From DQ towards DQG, one inequality at a time: maleimide (C₄H₃NO₂) with N–H3 at 1.7 Å, (8e, 8o)

The model geometry is planar C2v, with these bond lengths in Å: C1–O1, C4–O2 1.20; C1–C2, C3–C4 1.49; C1–N, C4–N 1.38; C2–C3 1.33; C2–H1, C3–H2 1.07; N–H3 1.01. Angles: C4–N–C1 112°, O1–C1–N 126°, H1–C2–C1 122°. From there N–H3 is set to 1.7 Å, the pieces moving rigidly. H is the Coulomb Hamiltonian of 8 electrons in the 8 natural orbitals of a ¹A₁ CASSCF/6-31G solution, with 21 inner orbitals (11 a₁, 1 b₁, 9 b₂) kept full. This finite model is defined by its integrals in double precision, and its lower bounds say nothing about the continuum.

Orbitals (C2v labels; main atomic weights):
1 (a₂): π(C–O); O 2p 57%, C1/C4 2p 41%
2 (b₁): π(C–O, C–C); O 2p 38%, C2/C3 2p 36%
3 (b₁): π(C2–C3); C2/C3 2p 60%, O 2p 37%
4 (a₁): σ(N–H3); N 2p 48%, H3 1s 40%
5 (a₁): σ*(N–H3); H3 1s 59%, N 2p 30%
6 (a₂): mixed π; C2/C3 2p 49%, O 2p 27%
7 (a₂): π*(C–O, C–C); C2/C3 2p 48%, C1/C4 2p 35%
8 (b₁): π*(C–O, C–N); C1/C4 2p 54%, O 2p 24%

The determinant Φ with occupations |22220000⟩ lies at −357.0738 hartree. E is H's lowest singlet eigenvalue, in millihartree (mEh) from there, and −E will be called the correlation energy. Starting from the DQ lower bound, how much does each short violated inequality of type G buy?

Energy bounds are rounded outwards (lower ones down, upper ones up). The gaps and percentages that follow come from the printed numbers.

⟨H⟩ is linear in the one- and two-electron density matrices (the moments), so its minimum under conditions that every state obeys is a lower bound, here certified in interval arithmetic. The minimizing moments are called the optimum. With annihilators a, occupations n = a†a and their total N, ⟨B†B⟩ ≥ 0 for any linear combination B of monomials aa (D), a†a† (Q) or a†a (G). The moments are spin-invariant, and obey the sum rules ⟨X(N − 8)⟩ = ⟨XS_z⟩ = 0 for X = 1 or a†a.

Full CI (480 ¹A₁ functions) gives a state Ψ with the leading weights |22220000⟩ 0.825, |22202000⟩ 0.056, |22020200⟩ 0.023, |21120110⟩ 0.022, |12120101⟩ 0.011, |11220101⟩ 0.0091 and occupations 1.936, 1.929, 1.890, 1.871, 0.129, 0.128, 0.061, 0.055. Ψ proves E ≤ −150.00 and is numerically exact, so a lower bound's gap to that is its own slack. DQ gives E ≥ −894.0, a gap of 496% of the correlation energy, and DQG gives E ≥ −155.90 (3.9%, in 0.2 s). Each step below finds a few monomials that expose a violation in the last optimum, imposes the condition on all their combinations (a small block of its matrix), and minimizes again. Progress is given as a share of the way from DQ to DQG. Moments are uncertified, and those of the DQ optimum include the occupations 1.000, 1.000, 1.000, 1.000, 1.000, 1.000, 1.000, 1.000.

Step 1. The optimum violates G on orbitals 1 [π(C–O)], 6 [mixed π] and 7 [π*(C–O, C–C)]. Take B₁ = a†₁↑a₆↑ and B₂ = a†₁↑a₇↑.
rounded mean of | Ψ | DQ
B₁†B₁ = (1−n₁↑)n₆↑ = n₆↑ − n₁↑n₆↑ | 0.014 | −0.223
B₂†B₂ = (1−n₁↑)n₇↑ = n₇↑ − n₁↑n₇↑ | 0.008 | −0.248
B₁†B₂ = (1 − n₁↑)a†₆↑a₇↑ | 0.009 | −0.736
The last column's −0.248 for B₂ is already impossible, and the cross term makes it worse. For B = B₁ + B₂, ⟨B†B⟩ = −0.223 − 0.248 − 2×0.736 = −1.943, against 0.040 in Ψ. Then E ≥ −893.9, up by 0.1, and 0.01% of the way.

Step 2. The optimum violates G on orbitals 1 [π(C–O)] and 8 [π*(C–O, C–N)]. For B = a†₁↑a₈↓, B†B = (1−n₁↑)n₈↓ = n₈↓ − n₁↑n₈↓ has the mean 0.015 in Ψ, but −0.710 in that optimum. Then E ≥ −893.9, with no visible gain.

Step 3. The optimum violates G on orbitals 3 [π(C2–C3)], 4 [σ(N–H3)] and 5 [σ*(N–H3)]. Take B₁ = a†₃↑a₅↓ and B₂ = a†₃↑a₄↓.
rounded mean of | Ψ | after step 2
B₁†B₁ = (1−n₃↑)n₅↓ = n₅↓ − n₃↑n₅↓ | 0.004 | −0.037
B₂†B₂ = (1−n₃↑)n₄↓ = n₄↓ − n₃↑n₄↓ | 0.052 | −0.155
B₁†B₂ = (1 − n₃↑)a†₅↓a₄↓ | 0.000 | 0.593
The last column's −0.155 for B₂ is already impossible, and the cross term makes it worse. For B = B₁ − B₂, ⟨B†B⟩ = −0.037 − 0.155 − 2×0.593 = −1.378, against 0.056 in Ψ. Then E ≥ −888.1, up by 5.8, and 0.8% of the way.

Step 4. The optimum violates G on orbital 1 [π(C–O)]. For B = a†₁↑a₁↓, B†B = (1−n₁↑)n₁↓ = n₁↓ − n₁↑n₁↓ has the mean 0.017 in Ψ, but −0.570 in that optimum. Then E ≥ −884.3, up by 3.8, and 1.3% of the way.

Step 5. The optimum violates G on orbitals 5 [σ*(N–H3)], 6 [mixed π] and 7 [π*(C–O, C–C)]. Take B₁ = a†₅↑a₇↑ and B₂ = a†₅↑a₆↑.
rounded mean of | Ψ | after step 4
B₁†B₁ = (1−n₅↑)n₇↑ = n₇↑ − n₅↑n₇↑ | 0.028 | −0.018
B₂†B₂ = (1−n₅↑)n₆↑ = n₆↑ − n₅↑n₆↑ | 0.060 | −0.030
B₁†B₂ = (1 − n₅↑)a†₇↑a₆↑ | 0.000 | 0.524
The last column's −0.030 for B₂ is already impossible, and the cross term makes it worse. For B = B₁ − B₂, ⟨B†B⟩ = −0.018 − 0.030 − 2×0.524 = −1.096, against 0.088 in Ψ. Then E ≥ −884.3, with no visible gain.

Step 6. The optimum violates G on orbitals 5 [σ*(N–H3)], 6 [mixed π] and 7 [π*(C–O, C–C)]. Take B₁ = a†₅↑a₇↓ and B₂ = a†₅↑a₆↓.
rounded mean of | Ψ | after step 5
B₁†B₁ = (1−n₅↑)n₇↓ = n₇↓ − n₅↑n₇↓ | 0.028 | 0.022
B₂†B₂ = (1−n₅↑)n₆↓ = n₆↓ − n₅↑n₆↓ | 0.060 | 0.005
B₁†B₂ = (1 − n₅↑)a†₇↓a₆↓ | 0.000 | 0.486
In the last column the cross term's size exceeds the Cauchy–Schwarz limit √(0.022×0.005) = 0.010. For B = B₁ − B₂, ⟨B†B⟩ = 0.022 + 0.005 − 2×0.486 = −0.945, against 0.088 in Ψ. Then E ≥ −868.1, up by 16.2, and 3.5% of the way.

Step 7. The optimum violates G on orbitals 4 [σ(N–H3)], 6 [mixed π] and 7 [π*(C–O, C–C)]. Take B₁ = a†₄↑a₆↓ and B₂ = a†₄↑a₇↓.
rounded mean of | Ψ | after step 6
B₁†B₁ = (1−n₄↑)n₆↓ = n₆↓ − n₄↑n₆↓ | 0.004 | −0.151
B₂†B₂ = (1−n₄↑)n₇↓ = n₇↓ − n₄↑n₇↓ | 0.002 | −0.213
B₁†B₂ = (1 − n₄↑)a†₆↓a₇↓ | 0.000 | 0.679
The last column's −0.213 for B₂ is already impossible, and the cross term makes it worse. For B = B₁ − B₂, ⟨B†B⟩ = −0.151 − 0.213 − 2×0.679 = −1.722, against 0.006 in Ψ. Then E ≥ −762.7, up by 105.4, and 18% of the way.

Step 8. The optimum violates G on orbitals 2 [π(C–O, C–C)], 3 [π(C2–C3)] and 4 [σ(N–H3)]. Take B₁ = a†₄↑a₃↓ and B₂ = a†₄↑a₂↓.
rounded mean of | Ψ | after step 7
B₁†B₁ = n₃↓(1−n₄↑) = n₃↓ − n₃↓n₄↑ | 0.061 | 0.012
B₂†B₂ = n₂↓(1−n₄↑) = n₂↓ − n₂↓n₄↑ | 0.062 | −0.039
B₁†B₂ = (1 − n₄↑)a†₃↓a₂↓ | 0.000 | −0.503
The last column's −0.039 for B₂ is already impossible, and the cross term makes it worse. For B = B₁ + B₂, ⟨B†B⟩ = 0.012 − 0.039 − 2×0.503 = −1.033, against 0.123 in Ψ. Then E ≥ −742.5, up by 20.2, and 21% of the way.

Step 9. The optimum violates G on orbitals 2 [π(C–O, C–C)], 3 [π(C2–C3)] and 5 [σ*(N–H3)]. Take B₁ = a†₃↑a₅↓ and B₂ = a†₂↑a₅↓.
rounded mean of | Ψ | after step 8
B₁†B₁ = (1−n₃↑)n₅↓ = n₅↓ − n₃↑n₅↓ | 0.004 | 0.001
B₂†B₂ = (1−n₂↑)n₅↓ = n₅↓ − n₂↑n₅↓ | 0.003 | −0.185
B₁†B₂ = −n₅↓a†₂↑a₃↑ | 0.000 | −0.566
The last column's −0.185 for B₂ is already impossible, and the cross term makes it worse. For B = B₁ + B₂, ⟨B†B⟩ = 0.001 − 0.185 − 2×0.566 = −1.316, against 0.007 in Ψ. Then E ≥ −685.2, up by 57.3, and 28% of the way.

Step 10. The optimum violates G on orbitals 4 [σ(N–H3)], 6 [mixed π] and 7 [π*(C–O, C–C)]. Take B₁ = a†₄↑a₇↑ and B₂ = a†₄↑a₆↑.
rounded mean of | Ψ | after step 9
B₁†B₁ = (1−n₄↑)n₇↑ = n₇↑ − n₄↑n₇↑ | 0.002 | 0.043
B₂†B₂ = (1−n₄↑)n₆↑ = n₆↑ − n₄↑n₆↑ | 0.004 | 0.004
B₁†B₂ = (1 − n₄↑)a†₇↑a₆↑ | 0.000 | 0.476
In the last column the cross term's size exceeds the Cauchy–Schwarz limit √(0.043×0.004) = 0.013. For B = B₁ − B₂, ⟨B†B⟩ = 0.043 + 0.004 − 2×0.476 = −0.905, against 0.006 in Ψ. Then E ≥ −636.8, up by 48.4, and 35% of the way.

Some later steps, taken in the same way:
step | type | the block's lowest eigenvalue | E ≥ | of the way | gap over −E
15 | G | −0.34 | −611.1 | 38% | 307%
20 | G | −0.20 | −587.3 | 42% | 292%
30 | G | −0.22 | −556.2 | 46% | 271%
40 | G | −0.21 | −533.9 | 49% | 256%

At step 10, withdrawing the block of step 1, 2, 3, 4, 5, 6, 7, 8, 9 or 10 would cost under 0.1, under 0.1, under 0.1, under 0.1, 48.7, 50.2, 54.9, 68.4, 65.0 or 48.4 mEh. After step 40, the whole matrix still has an eigenvalue of −2.0 in G.